Sturmian bounds for H₈⁷⁺ as a piece of the face-centred cubic lattice

Nuclei 1–8, each of charge 1, are fixed at (0,1,0), (0,2,1), (1,0,0), (1,2,0), (1,3,1), (2,0,1), (2,1,0) and (3,1,1), in units of 1.2/√2. An electron in ℝ³, at distances r₁, …, r₈ from them, has H = −½Δ − 1/r₁ − … − 1/r₈ in atomic units. We enclose its ground energy E.

Bounds are rounded outwards (lower ones down, upper ones up), and the ratios Mv/v up for E's lower bound and down for its upper one. Gaps and percentages of −E come from the printed bounds.

The point group Cs makes the sites within {1,3}, {2,6}, {4,7} and {5,8} equivalent. The table gives the distances Rᵢⱼ, the potential of the other charges Zⱼ, and ⟨H⟩ (rounded up) in each nucleus's own 1s orbital. Distances, overlaps and matrices are shown rounded, but used unrounded.
site | to 1 | to 2 | to 3 | to 4 | to 5 | to 6 | to 7 | to 8 | Σ Zⱼ/Rᵢⱼ | 1s energy
1 | 0 | 1.2 | 1.2 | 1.2 | 2.08 | 2.08 | 1.70 | 2.68 | 4.42 | −4.31
2 | 1.2 | 0 | 2.08 | 1.2 | 1.2 | 2.4 | 2.08 | 2.68 | 4.25 | −4.18
4 | 1.2 | 1.2 | 1.70 | 0 | 1.2 | 2.08 | 1.2 | 2.08 | 4.88 | −4.61
5 | 2.08 | 1.2 | 2.68 | 1.2 | 0 | 2.68 | 2.08 | 2.4 | 3.79 | −3.88
Site 4 gives E ≤ −4.61, and merging all 8 units of charge gives E ≥ −32.

In the inner product of −½Δ + k²/2, k/rᵢ = Σₙ Pᵢₙ/n, where Pᵢₙ projects on the n² Sturmians of shell n about site i (hydrogen orbitals, all with exponent k). So H ≥ −k²/2 exactly when K = Σ ZᵢPᵢₙ/n is at most k (Birman–Schwinger). Past shell N, replacing 1/n by 1/(N+1) raises K and gives a lower bound on E, while replacing it by 0 gives an upper bound. As Σₙ Pᵢₙ = 1, either leaves a finite matrix.

For N = 1, K ≤ 4 + ½Σ ZᵢPᵢ₁, and that sum's nonzero eigenvalues are those of Mᵢⱼ = S(Rᵢⱼ)Zⱼ, with the overlap S(R) = (1+kR)e^(−kR). For a positive v, the top one lies between the least and greatest (Mv)ᵢ/vᵢ (Collatz–Wielandt). At k = 4.6, S(1.2) = 0.026, S(1.70) = 0.0036, S(2.08) = 0.00074 and the rest are under 0.0005. Here are M, with its columns summed over equivalent sites, and a v:
M | 1,3 | 2,6 | 4,7 | 5,8 | v | Mv/v
1 | 1.026 | 0.027 | 0.030 | 0.001 | 1 | 1.084
2 | 0.027 | 1.000 | 0.027 | 0.026 | 1 | 1.081
4 | 0.030 | 0.027 | 1.026 | 0.027 | 1 | 1.110
5 | 0.001 | 0.026 | 0.027 | 1.000 | 1 | 1.055
So K ≤ 4 + 1.110/2 ≤ 4.6, and E ≥ −10.58.
For the upper bound, K ≥ Σ ZᵢPᵢ₁. At k = 2.1, S(1.2) = 0.283, S(1.70) = 0.129, S(2.08) = 0.068, S(2.4) = 0.039 and S(2.68) = 0.024. Here are M, with its columns summed over equivalent sites, and a v:
M | 1,3 | 2,6 | 4,7 | 5,8 | v | Mv/v
1 | 1.283 | 0.351 | 0.413 | 0.092 | 9 | 2.115
2 | 0.351 | 1.039 | 0.351 | 0.307 | 8 | 2.103
4 | 0.413 | 0.351 | 1.283 | 0.351 | 10 | 2.146
5 | 0.092 | 0.307 | 0.351 | 1.039 | 6 | 2.171
So K reaches 2.103 ≥ 2.1, and E ≤ −2.205.

More shells, with k tuned, give these bounds in interval arithmetic. Only functions invariant under Cs are needed, as the ground state is positive.
N | functions | tail 8/(N+1) | lower | upper | gap/(−E) | time
1 | 4 | 4 | −10.4 | −2.2 | 146% | 30 ms
2 | 20 | 8/3 | −6.53 | −3.63 | 52% | 30 ms
3 | 56 | 2 | −5.80 | −4.72 | 19% | 40 ms
4 | 120 | 8/5 | −5.66 | −5.32 | 6.1% | 60 ms
6 | 364 | 8/7 | −5.615 | −5.574 | 0.73% | 0.2 s
8 | 816 | 8/9 | −5.608 | −5.593 | 0.27% | 0.9 s
10 | 1540 | 8/11 | −5.6051 | −5.5974 | 0.14% | 3.7 s
From N = 6 to 10 the gap falls like N^−3.3. The upper bound passes site 4's −4.61 by N = 3. An uncertified Ritz calculation in 380 Gaussians gives −5.6022.

A cut only misprices the weight beyond it. Here, uncertified, are the N = 10 trial state's weights ⟨Pᵢₙ⟩ in percent, the Gaussians' ⟨1/rᵢ⟩ = −∂E/∂Zᵢ, and the same derivative of the N = 2 lower bound.
site | n=1 | 2 | 3 | 4 | 5 | 6 | n>6 | ⟨1/rᵢ⟩ | at N=2
1 | 12.7 | 30.1 | 34.4 | 16.9 | 3.8 | 1.0 | 1.1 | 0.897 | 1.29
2 | 7.7 | 21.6 | 32.0 | 23.9 | 10.1 | 2.8 | 1.9 | 0.761 | 1.20
4 | 23.8 | 36.9 | 26.6 | 9.7 | 1.9 | 0.4 | 0.7 | 1.09 | 1.45
5 | 3.1 | 12.6 | 27.6 | 30.5 | 17.6 | 5.6 | 3.0 | 0.623 | 1.06
So ⟨−½Δ⟩ ≈ −5.602 + 2×0.897 + 2×0.761 + 2×1.09 + 2×0.623 ≈ 1.1. Cutting only some sites from 8 shells to 2 drops the lower bound from −5.608 to −5.913 for {5,8} (5.4% of −E), −5.799 for {2,6} (3.4%), −5.724 for {1,3} (2.1%) and −5.671 for {4,7} (1.1%).

Taking one nucleus away, with the others fixed, releases its repulsion less the rise in E:
removed | N | new E | repulsion lost | net energy released
1 | 7 | [−4.834, −4.812] | [4.4241, 4.4242] | [3.631, 3.661]
2 | 7 | [−4.950, −4.929] | [4.2515, 4.2516] | [3.575, 3.605]
4 | 7 | [−4.706, −4.683] | [4.8848, 4.8849] | [3.962, 3.994]
5 | 7 | [−5.041, −5.022] | [3.7909, 3.7910] | [3.207, 3.235]
Losing nucleus 4 provably releases most among these.